Casimir bounds for Ni₆Cu₃ as a tube of 3 stacked triangles

Sites 1, 2, 3, 7, 8, 9 are Ni²⁺ (s = 1); sites 4, 5, 6 are Cu²⁺ (s = 1/2). H = Σ J Sᵢ·Sⱼ over 15 bonds (model values, cm⁻¹):
J = 40 on 1–4, 2–5, 3–6, 4–7, 5–8, 6–9
J = 10 on 4–5, 4–6, 5–6
J = 8 on 1–2, 1–3, 2–3, 7–8, 7–9, 8–9
Bound E₀, the lowest of its 5832 energies, by splitting H into solvable pieces.

Bounds are rounded outwards (lower ones down, upper ones up). Gaps, the slack and its shares come from the printed numbers.

If H is a sum of pieces, E₀ is at least the sum of their lowest eigenvalues. S(A) sums the spins on the sites A, so S(A)² = Σ s(s+1) + 2Σ Sᵢ·Sⱼ. Two such spins of sizes a and b, coupled to c (written a ⊗ b → c), have S(A)·S(B) = [c(c+1) − a(a+1) − b(b+1)]/2. Images are under the 12 symmetries generated by (2 3)(5 6)(8 9), (1 2)(4 5)(7 8) and (1 7)(2 8)(3 9).

Minimizing each bond, E₀ ≥ −6×8×1×(1 + 1) − 6×40×(1/2)×(1 + 1) − 3×10×(1/2)×(1/2 + 1) = −358.5. That would need S₁·S(2,3,4) = −2×2 − 1 = −5, below its minimum −3.5.

A star is a site with some of its neighbours. A linear program shares the couplings among stars:
  5 S₄·S(1,5,6,7) ≥ −5×(1/2)×(3 + 1) = −10; likewise S₅·S(2,4,6,8) and S₆·S(3,4,5,9)
  4 S₁·S(2,3,4) ≥ −4×1×(5/2 + 1) = −14; likewise S₂·S(1,3,5), S₃·S(1,2,6), S₇·S(4,8,9), S₈·S(5,7,9) and S₉·S(6,7,8)
  31 S₄·S(1,7) ≥ −31×(1/2)×(2 + 1) = −46.5; likewise S₅·S(2,8) and S₆·S(3,9)
Pairs in several pieces get their full J: 2×4 = 8 on 1–2; 31 + 5 + 4 = 40 on 1–4; 2×5 = 10 on 4–5 (and pairs equivalent by symmetry). So E₀ ≥ −3×10 − 6×14 − 3×46.5 = −253.5. No weights do better: ⟨Sᵢ·Sⱼ⟩ = −1.375 on 1–2, 1–3, 2–3, 7–8, 7–9, 8–9; −0.75 on 1–4, 2–5, 3–6, 4–7, 5–8, 6–9; −0.25 on 4–5, 4–6, 5–6 obeys all such inequalities at this energy. But it makes S(1,2,3)² = 6 + 2×(−3×1.375) = −2.25, below its minimum 0.

Adding triangles:
  5 S₄·S(1,5,7) ≥ −5×(1/2)×(5/2 + 1) = −8.75; likewise S₄·S(1,6,7), S₅·S(2,4,8), S₅·S(2,6,8), S₆·S(3,4,9) and S₆·S(3,5,9)
  4 S(1,2,3)² ≥ 0; likewise S(7,8,9)²
  30 S₄·S(1,7) ≥ −30×(1/2)×(2 + 1) = −45; likewise S₅·S(2,8) and S₆·S(3,9)
Pairs in several pieces get their full J: 30 + 2×5 = 40 on 1–4; 2×5 = 10 on 4–5 (and pairs equivalent by symmetry). Subtract the squares' s(s+1) terms, 24×2 = 48. So E₀ ≥ −6×8.75 − 3×45 − 48 = −235.5. Bicliques such as S(1,5)·S(2,4) gain nothing.

S(A)², S(B)² and S(A)·S(B) commute, so mixed pieces are solvable too, bonded or not:
  0.85 S(1…9)² ≥ 0.85×(1/2)×(3/2) = 0.6375
  −6 S₄·S(2,3,5,6,8,9) + 0.75 S(2,3,5,6,8,9)² is least at 1/2 ⊗ 2 → 5/2: −6×1 + 0.75×6 = −1.5 [3 images]
  −1.6 S₁·S(5…9) + 0.8 S(5…9)² is least at 1 ⊗ 1 → 2: −1.6×1 + 0.8×2 = 0 [6 images]
  7.2 S₄·S(1,5,6,7) + 0.6 S(1,5,6,7)² is least at 1/2 ⊗ 3 → 5/2: 7.2×(−2) + 0.6×12 = −7.2 [3 images]
  24.9 S₄·S(1,7) − 1.35 S(1,7)² is least at 1/2 ⊗ 2 → 3/2: 24.9×(−1.5) − 1.35×6 = −45.45 [3 images]
Pairs in several pieces get their full J: 1.7 + 3×1.6 + 1.5 = 8 on 1–2; 24.9 + 7.2 + 1.7 + 2×1.6 + 2×1.5 = 40 on 1–4; 1.7 + 2×1.6 + 1.5 + 1.2 − 1.6 − 6 = 0 on 1–5; 1.7 + 2×1.5 + 1.2 − 2×1.6 − 2.7 = 0 on 1–7; 1.7 + 1.5 − 2×1.6 = 0 on 1–8; 2×7.2 + 1.7 + 2×1.6 + 1.5 + 1.2 − 2×6 = 10 on 4–5 (and pairs equivalent by symmetry). Subtract the squares' s(s+1) terms, 24×2 + 20.25×0.75 = 63.1875. So E₀ ≥ 0.6375 − 3×1.5 − 3×7.2 − 3×45.45 − 63.1875 = −225.

Any state's mean energy bounds E₀ from above. A collinear state with 2, 4, 6, 8 down frustrates 1–3, 4–6, 7–9 and gives −6×20 − 4×8 − 2×2.5 + 2.5 + 2×8 = −138.5. In a coupled state Sᵢ acts as gᵢS(A) (projection theorem), with g = 1 at first. Joining A to B adds the energy K times the product S(A)·S(B), where K = Σ J gᵢgⱼ over the bonds between them:
  Align S(1,7) to 2: g = 1/2.
  Align S(2,8) to 2: g = 1/2.
  Align S(3,9) to 2: g = 1/2.
  S(3,9) with S₆, 2 ⊗ 1/2 → 3/2: product (3.75 − 6 − 0.75)/2 = −1.5, K = 2×40×(1/2) = 40, energy −60; g scales by (6 − 1.5)/3.75 = 6/5 and −1/5.
  S(2,8) with S₅, 2 ⊗ 1/2 → 3/2: product (3.75 − 6 − 0.75)/2 = −1.5, K = 2×40×(1/2) = 40, energy −60; g scales by (6 − 1.5)/3.75 = 6/5 and −1/5.
  S(1,7) with S₄, 2 ⊗ 1/2 → 3/2: product (3.75 − 6 − 0.75)/2 = −1.5, K = 2×40×(1/2) = 40, energy −60; g scales by (6 − 1.5)/3.75 = 6/5 and −1/5.
  S(2,5,8) with S(3,6,9), 3/2 ⊗ 3/2 → 2: product (6 − 3.75 − 3.75)/2 = −0.75, K = 2×8×(3/5)×(3/5) + 10×(−1/5)×(−1/5) = 6.16, energy −4.62; g scales by 1/2 and 1/2.
  S(1,4,7) with S(2,3,5,6,8,9), 3/2 ⊗ 2 → 1/2: product (0.75 − 3.75 − 6)/2 = −4.5, K = 4×8×(3/10)×(3/5) + 2×10×(−1/5)×(−1/10) = 6.16, energy −27.72.
So E₀ ≤ −3×60 − 4.62 − 27.72 = −212.34, with S = 1/2.

method | certified E₀ | relative gap to −214.56
15 bonds | ≥ −358.50 | 67%
+ 57 stars | ≥ −253.50 | 18%
+ 3 triangles | ≥ −235.50 | 9.8%
+ 6 bicliques | ≥ −235.50 | 9.8%
16 pieces as above | ≥ −225.00 | 4.9%
SDP, ⟨O†O⟩ ≥ 0 for O linear in the spins (6 moments, <0.1 s) | ≥ −353.19 | 65%
SDP, O quadratic (67 moments, 0.1 s) | ≥ −219.15 | 2.1%
collinear | ≤ −138.50 | 35%
coupled | ≤ −212.34 | 1.0%
diagonalization (blocks ≤ 272, <0.1 s) | −214.57 to −214.56 | 0

Uncertified ⟨Sᵢ·Sⱼ⟩, averaged over images, in one of the degenerate ground states (coupled state in brackets): −0.698 (−0.630) on 1–2, −0.742 (−0.750) on 1–4, −0.095 (−0.070) on 4–5. The last split's slack, −214.56 + 225 = 10.44, divides among its pieces by how far their means in that state (from unrounded correlations) exceed their minima:
piece | mean | minimum | share with images
−1.6 S₁·S(5…9) + 0.8 S(5…9)² | 1.095 | 0 | 63%
7.2 S₄·S(1,5,6,7) + 0.6 S(1,5,6,7)² | −6.65 | −7.2 | 16%
24.9 S₄·S(1,7) − 1.35 S(1,7)² | −44.98 | −45.45 | 14%
−6 S₄·S(2,3,5,6,8,9) + 0.75 S(2,3,5,6,8,9)² | −1.23 | −1.5 | 8%
0.85 S(1…9)² | 0.6375 | 0.6375 | 0%
Rounding makes the shares total 101%.

Diagonalization finds S = 1/2 for the ground state. It puts other total spins, led by 3/2, above −206.34, so at least 8.22 cm⁻¹ higher.